Bound states of a network with four attractive vertices and three leads

The wires are AB, BC, CD, CE of length 1; AC of length 2; DF of length 3. Half-infinite leads start at C, E and F. A continuous ψ has the energy ∫ψ′² + Σαψ(vertex)², with α = −1 at A and F; α = −1/2 at B and D; α = 1 at C and E. Count the levels λ = −κ² below the continuum, and bound them.

Bounds on λ and κ are rounded outwards (lower ones down, upper ones up), and for the supersolution κ coth κℓ is rounded down and κ/sinh κℓ up. Percentages and factors come from the printed bounds, and are rounded up.

For given vertex values, named after the vertices, the least energy is approached with ψ linear on the wires and nearly constant on the leads:

A²/2 + 3B²/2 + 9C²/2 + 5D²/6 + 2E² − 2F²/3 − 2AB − AC − 2BC − 2CD − 2CE − 2DF/3
= 2(E − C/2)² − (2/3)(F + D/2)² + (D − C)² + (1/2)(A − 2B − C)² − (1/2)(B + 4C)² + (21/2)C².

With two negative squares, there are exactly two negative levels.

Cutting every wire at its midpoint lowers all levels, and forcing ψ = 0 at a vertex's neighbours raises the lowest. Either way, each attractive vertex is left at the centre of a star, whose κ solves one equation.

vertex | cut star | pinned star
A | κ[tanh(κ/2) + tanh(κ)] = 1, κ ≤ 0.888 | unbound: Σ1/ℓ = 3/2 ≥ 1
B | κ[2 tanh(κ/2)] = 1/2, κ ≤ 0.723 | unbound: Σ1/ℓ = 2 ≥ 1/2
D | κ[tanh(κ/2) + tanh(3κ/2)] = 1/2, κ ≤ 0.538 | unbound: Σ1/ℓ = 4/3 ≥ 1/2
F | κ[1 + tanh(3κ/2)] = 1, κ ≤ 0.587 | κ[1 + coth(3κ)] = 1, κ ≥ 0.47

So −0.789 ≤ λ₁ ≤ −0.220.

For given vertex values, the least energy plus κ²∫ψ² is a quadratic form. Its matrix Q has the diagonal α + κ×(leads) + Σκ coth κℓ and the off-diagonals −κ/sinh κℓ. At κ = 0.56, (κ coth κℓ, κ/sinh κℓ) is (1.102, 0.950) for ℓ = 1; (0.693, 0.409) for ℓ = 2; (0.600, 0.217) for ℓ = 3. Rounded down and applied to (52, 37, 14, 15, 5, 21), Q gives

A: 0.795×52 − 0.950×37 − 0.409×14 = 0.464
B: 1.704×37 − 0.950×(52 + 14) = 0.348
C: 5.559×14 − 0.409×52 − 0.950×(37 + 15 + 5) = 2.408
D: 1.202×15 − 0.950×14 − 0.217×21 = 0.173
E: 2.662×5 − 0.950×14 = 0.01
F: 0.160×21 − 0.217×15 = 0.105

Such a positive vector with no negative row (a supersolution) makes Q positive semidefinite, so λ₁ ≥ −0.3136. In general Q has one negative pivot for each level below −κ². Take the pivots from A to F.

At κ = 0.549 they are 0.785, 0.544, 1.44, 0.562, 1.32, 0.0088, and at 0.548 the negative one is F's −0.0023, so −0.3015 ≤ λ₁ ≤ −0.3003.
At κ = 0.488 they are 0.728, 0.386, −0.925, 2.12, 3.09, 0.00026, and at 0.487 the negative ones are C's −0.98 and F's −0.0021, so −0.23815 ≤ λ₂ ≤ −0.23716.

Against those upper bounds, κ² of the deepest cut stars overstates the binding energies by at most a factor of 2.7 and a factor of 2.3, and the supersolution, with κ set just above the numerical ground state's, overstates the first by at most 4.5%.

With R the inverse of the zero-energy form's matrix, changing one α by −1/Rᵥᵥ makes that form singular, and a level passes through zero.

vertex | α | Rᵥᵥ | the count becomes
A | −1 | −4/3 | 1 for α ≥ −1/4
B | −1/2 | −10/21 | 1 for α ≥ 8/5
C | 1 | 2/21 | 3 for α < −19/2
D | −1/2 | 23/21 | 3 for α < −65/46 ≈ −1.41
E | 1 | 11/21 | 3 for α < −10/11 ≈ −0.909
F | −1 | −103/84 | 1 for α ≥ −19/103 ≈ −0.184